Diffusion coefficient of an exclusion process whose hops depend on four neighbours

Each site of an infinite chain is empty (0) or holds a particle (1). Strings of adjacent sites change at these rates:
001000 ⇌ 000100: 1 both ways
001011 ⇌ 000111: 1 both ways
011001 ⇌ 010101: 1 both ways
011010 ⇌ 010110: 1 both ways
011011 ⇌ 010111: 2 both ways
101001 ⇌ 100101: 1 both ways
101010 ⇌ 100110: 1 both ways
101011 ⇌ 100111: 2 both ways
111000 ⇌ 110100: 1 both ways
111001 ⇌ 110101: 2 both ways
111010 ⇌ 110110: 2 both ways
111011 ⇌ 110111: 3 both ways
In equilibrium the sites are independent, and 0, 1 have probabilities 1/3, 2/3. Particles are conserved, so there is no gap: if nothing else is conserved, hydrodynamics predicts that a wave of small wave number k relaxes at the rate Dk². Bound the Green–Kubo coefficient D.

Bounds are rounded outwards (lower ones down, upper ones up). Percentages come from the printed bounds, and the one after “at least” is rounded down.

The density is 2/3, and the particle number's variance per site is χ = 2/9. By the Varadhan–Spohn formula, Dχ is the infimum of ΣPc(d + δG)². The sum is over the forward moves, of probability P, rate c and particle displacement d, and δG is the change in any weighted count G of local patterns. G = 0 gives Dχ ≤ (2/729) + (8/729) + (8/729) + (8/729) + (16/729)(2) + (8/729) + (8/729) + (16/729)(2) + (8/729) + (16/729)(2) + (16/729)(2) + (32/729)(3) = 274/729, so D ≤ 137/81.

Upper bounds. Let N count a pattern, with * for any site. Scaling one count optimally removes b²/A, where b = ΣPc·d·δG and A = ΣPc·δG². For G = N(1**11) − N(11**1), the flux Pc, in units of 1/59049, splits by (d, δG) as (1, −2): 64, (1, −1): 3200, (1, 0): 15442, (1, 1): 3360, (1, 2): 128. The distinct gains from a pattern of up to 5 sites that contains no 0, alone or less its mirror image:
G | b | A | D ≤
N(1**11) | 16/6561 | 1936/6561 | 1.692
N(1**11) − N(11**1) | 32/6561 | 0.1241 | 1.691
Together, N(1**11) − N(11**1), N(1*111) − N(111*1) and N(1*11) − N(11*1) have A = [[7328,4608,−1728], [4608,7872,4032], [−1728,4032,7344]]/59049 and b = (32/6561, 0, 0). The weights −A⁻¹b = (−0.197, 0.193, −0.152) remove b·A⁻¹b, and give D ≤ 1.688.

Lower bounds. Take other reversible rates a, of either sign, on the same moves, such that forward minus backward rates in a window equal h(window less its last site) − h(window less its first). Then ΣPa·δG = 0 for every G, and Cauchy–Schwarz gives Dχ ≥ (ΣPad)²/Σ(Pa²/c).
With each rule padded to 6 sites, take a = −1 for 001000→000100, 1 for 001011→000111, 1 for 011001→010101, 1 for 011010→010110, 2 for 011011→010111, 1 for 101001→100101, 1 for 101010→100110, 2 for 101011→100111, 1 for 111000→110100, 2 for 111001→110101, 2 for 111010→110110, 3 for 111011→110111. Then h = −[**1**] + [**1*1] + [**11*] − [*1**1] + [*11**] − [1**1*] + [1*1**], where brackets test a pattern. So Dχ ≥ (10/27)²/(274/729), and D ≥ 225/137.

Optimizing over all patterns, or all such rates, within a window:
sites | independent choices of a | D ≥ | D ≤ | seconds
2 | – | – | 1.692 | <0.01
3 | – | – | 1.692 | <0.01
4 | – | – | 1.692 | <0.01
5 | – | – | 1.688 | 0.01
6 | 2 | 1.644 | 1.674 | 0.03
7 | – | – | 1.671 | 0.1
8 | 4 | 1.645 | 1.669 | 0.7
10 | 15 | 1.647 | – | 1

So 1.647 ≤ D ≤ 1.669, a width of 1.3% of the upper bound. The uncorrelated estimate G = 0 is too high by at least 1.3%. With the same rates at other densities (a on 8 sites, G on 7):
density | bound from G = 0 | D ≥ | D ≤
2/11 | 0.6236 | 0.3928 | 0.4975
2/5 | 0.8592 | 0.5637 | 0.7268
6/7 | 2.430 | 2.427 | 2.429
18/19 | 2.790 | 2.789 | 2.790